A rotor, row by row in Fourier space

(a) A particle on a ring has H = p² + V on 2π-periodic functions, with p = −i d/dθ and V = −cos θ − 4 cos 3θ. Enclose its lowest energy E₀.
(b) As in (a), with H = (p − 1/4)² + V.
(c) As in (a), with H = (p − 1/3)² + V.

Bounds are rounded outwards (lower ones down, upper ones up). Gaps and percentages come from the rounded numbers as printed.

(a) On e^(inθ), H has the diagonal dₙ = n², with −1/2 at distance 1 and −2 at distance 3. For weights wₙ > 0, 2|ab| ≤ ta² + b²/t with t = wₘ/wₙ on each link shows that H ≥ E if (dₙ − E)wₙ ≥ Σ|Hₙₘ|wₘ, summed over m ≠ n, in every row. Start from w = 1 and raise the weights to the least integers that work.

For E = −2 the weights are 2, 3, 5, 7, 5, 3, 2 at n = −3, …, 3, and by symmetry half the rows suffice:
  n = 0: 2·7 = 14 ≥ (1/2)(5 + 5) + 2(2 + 2) = 13
  n = 1: 3·5 = 15 ≥ (1/2)(7 + 3) + 2(3 + 1) = 13
  n = 2: 6·3 = 18 ≥ (1/2)(5 + 2) + 2(5 + 1) = 31/2
  n = 3: 11·2 = 22 ≥ (1/2)(3 + 1) + 2(7 + 1) = 18
Further out w = 1, the left side is at least 18 and the right at most 27/2. So E₀ ≥ −2.

For E = −3/2 the weights are 2, 5, 7, 13, 22, 13, 7, 5, 2 at n = −4, …, 4, and by symmetry half the rows suffice:
  n = 0: (3/2)·22 = 33 ≥ (1/2)(13 + 13) + 2(5 + 5) = 33
  n = 1: (5/2)·13 = 65/2 ≥ (1/2)(22 + 7) + 2(7 + 2) = 65/2
  n = 2: (11/2)·7 = 77/2 ≥ (1/2)(13 + 5) + 2(13 + 1) = 37
  n = 3: (21/2)·5 = 105/2 ≥ (1/2)(7 + 2) + 2(22 + 1) = 101/2
  n = 4: (35/2)·2 = 35 ≥ (1/2)(5 + 1) + 2(13 + 1) = 31
Further out w = 1, the left side is at least 53/2 and the right at most 35/2. So E₀ ≥ −3/2 = −1.5.

The amplitudes 1, 2, 3, 6, 10, 6, 3, 2, 1 from n = −4 give E₀ ≤ [16 + 36 + 36 + 36 + 36 + 36 + 36 + 16 − (2 + 6 + 18 + 60 + 60 + 18 + 6 + 2) − 4(6 + 20 + 18 + 18 + 20 + 6)]/(1 + 4 + 9 + 36 + 100 + 36 + 9 + 4 + 1) = −69/50 = −1.38.

So −1.500 ≤ E₀ ≤ −1.380, a gap of 3.3% of the zero-point energy (3.59). Numerically (uncertified) E₀ ≈ −1.4144. On the same scale the lower bounds −2.000 and −1.500 miss it by 16% and 2.4%, and the upper by 0.96%.

(b) On e^(inθ), H has the diagonal dₙ = (n − 1/4)², with −1/2 at distance 1 and −2 at distance 3.

For E = −2 the weights are 2, 3, 4, 7, 6, 3, 2 at n = −3, …, 3:
  n = −3: (201/16)·2 = 201/8 ≥ (1/2)(1 + 3) + 2(1 + 7) = 18
  n = −2: (113/16)·3 = 339/16 ≥ (1/2)(2 + 4) + 2(1 + 6) = 17
  n = −1: (57/16)·4 = 57/4 ≥ (1/2)(3 + 7) + 2(1 + 3) = 13
  n = 0: (33/16)·7 = 231/16 ≥ (1/2)(4 + 6) + 2(2 + 2) = 13
  n = 1: (41/16)·6 = 123/8 ≥ (1/2)(7 + 3) + 2(3 + 1) = 13
  n = 2: (81/16)·3 = 243/16 ≥ (1/2)(6 + 2) + 2(4 + 1) = 14
  n = 3: (153/16)·2 = 153/8 ≥ (1/2)(3 + 1) + 2(7 + 1) = 18
Further out w = 1, the left side is at least 257/16 and the right at most 31/2. So E₀ ≥ −2.

For E = −3/2 the weights are 2, 6, 10, 16, 31, 24, 12, 8, 4, 2 at n = −4, …, 5:
  n = −4: (313/16)·2 = 313/8 ≥ (1/2)(1 + 6) + 2(1 + 16) = 75/2
  n = −3: (193/16)·6 = 579/8 ≥ (1/2)(2 + 10) + 2(1 + 31) = 70
  n = −2: (105/16)·10 = 525/8 ≥ (1/2)(6 + 16) + 2(1 + 24) = 61
  n = −1: (49/16)·16 = 49 ≥ (1/2)(10 + 31) + 2(2 + 12) = 97/2
  n = 0: (25/16)·31 = 775/16 ≥ (1/2)(16 + 24) + 2(6 + 8) = 48
  n = 1: (33/16)·24 = 99/2 ≥ (1/2)(31 + 12) + 2(10 + 4) = 99/2
  n = 2: (73/16)·12 = 219/4 ≥ (1/2)(24 + 8) + 2(16 + 2) = 52
  n = 3: (145/16)·8 = 145/2 ≥ (1/2)(12 + 4) + 2(31 + 1) = 72
  n = 4: (249/16)·4 = 249/4 ≥ (1/2)(8 + 2) + 2(24 + 1) = 55
  n = 5: (385/16)·2 = 385/8 ≥ (1/2)(4 + 1) + 2(12 + 1) = 57/2
Further out w = 1, the left side is at least 465/16 and the right at most 47/2. So E₀ ≥ −3/2 = −1.5.

The amplitudes 1, 3, 4, 7, 15, 11, 5, 4, 2 from n = −4 give E₀ ≤ [289/16 + 1521/16 + 81 + 1225/16 + 225/16 + 1089/16 + 1225/16 + 121 + 225/4 − (3 + 12 + 28 + 105 + 165 + 55 + 20 + 8) − 4(7 + 45 + 44 + 35 + 60 + 22)]/(1 + 9 + 16 + 49 + 225 + 121 + 25 + 16 + 4) = −5131/3728 < −1.376.

So −1.500 ≤ E₀ ≤ −1.376, a gap of 3.5% of the zero-point energy (3.59). Numerically (uncertified) E₀ ≈ −1.4112. On the same scale the lower bounds −2.000 and −1.500 miss it by 16% and 2.5%, and the upper by 0.98%.

(c) On e^(inθ), H has the diagonal dₙ = (n − 1/3)², with −1/2 at distance 1 and −2 at distance 3.

For E = −2 the weights are 2, 3, 5, 8, 7, 4, 3, 2 at n = −3, …, 4:
  n = −3: (118/9)·2 = 236/9 ≥ (1/2)(1 + 3) + 2(1 + 8) = 20
  n = −2: (67/9)·3 = 67/3 ≥ (1/2)(2 + 5) + 2(1 + 7) = 39/2
  n = −1: (34/9)·5 = 170/9 ≥ (1/2)(3 + 8) + 2(1 + 4) = 31/2
  n = 0: (19/9)·8 = 152/9 ≥ (1/2)(5 + 7) + 2(2 + 3) = 16
  n = 1: (22/9)·7 = 154/9 ≥ (1/2)(8 + 4) + 2(3 + 2) = 16
  n = 2: (43/9)·4 = 172/9 ≥ (1/2)(7 + 3) + 2(5 + 1) = 17
  n = 3: (82/9)·3 = 82/3 ≥ (1/2)(4 + 2) + 2(8 + 1) = 21
  n = 4: (139/9)·2 = 278/9 ≥ (1/2)(3 + 1) + 2(7 + 1) = 18
Further out w = 1, the left side is at least 187/9 and the right at most 27/2. So E₀ ≥ −2.

For E = −3/2 the weights are 2, 6, 9, 15, 32, 25, 12, 9, 4, 2 at n = −4, …, 5:
  n = −4: (365/18)·2 = 365/9 ≥ (1/2)(1 + 6) + 2(1 + 15) = 71/2
  n = −3: (227/18)·6 = 227/3 ≥ (1/2)(2 + 9) + 2(1 + 32) = 143/2
  n = −2: (125/18)·9 = 125/2 ≥ (1/2)(6 + 15) + 2(1 + 25) = 125/2
  n = −1: (59/18)·15 = 295/6 ≥ (1/2)(9 + 32) + 2(2 + 12) = 97/2
  n = 0: (29/18)·32 = 464/9 ≥ (1/2)(15 + 25) + 2(6 + 9) = 50
  n = 1: (35/18)·25 = 875/18 ≥ (1/2)(32 + 12) + 2(9 + 4) = 48
  n = 2: (77/18)·12 = 154/3 ≥ (1/2)(25 + 9) + 2(15 + 2) = 51
  n = 3: (155/18)·9 = 155/2 ≥ (1/2)(12 + 4) + 2(32 + 1) = 74
  n = 4: (269/18)·4 = 538/9 ≥ (1/2)(9 + 2) + 2(25 + 1) = 115/2
  n = 5: (419/18)·2 = 419/9 ≥ (1/2)(4 + 1) + 2(12 + 1) = 57/2
Further out w = 1, the left side is at least 539/18 and the right at most 43/2. So E₀ ≥ −3/2 = −1.5.

The amplitudes 1, 3, 4, 7, 15, 12, 6, 4, 2, 1 from n = −4 give E₀ ≤ [169/9 + 100 + 784/9 + 784/9 + 25 + 64 + 100 + 1024/9 + 484/9 + 196/9 − (3 + 12 + 28 + 105 + 180 + 72 + 24 + 8 + 2) − 4(7 + 45 + 48 + 42 + 60 + 24 + 6)]/(1 + 9 + 16 + 49 + 225 + 144 + 36 + 16 + 4 + 1) = −2072/1503 < −1.378.

So −1.500 ≤ E₀ ≤ −1.378, a gap of 3.4% of the zero-point energy (3.59). Numerically (uncertified) E₀ ≈ −1.4096. On the same scale the lower bounds −2.000 and −1.500 miss it by 16% and 2.5%, and the upper by 0.88%.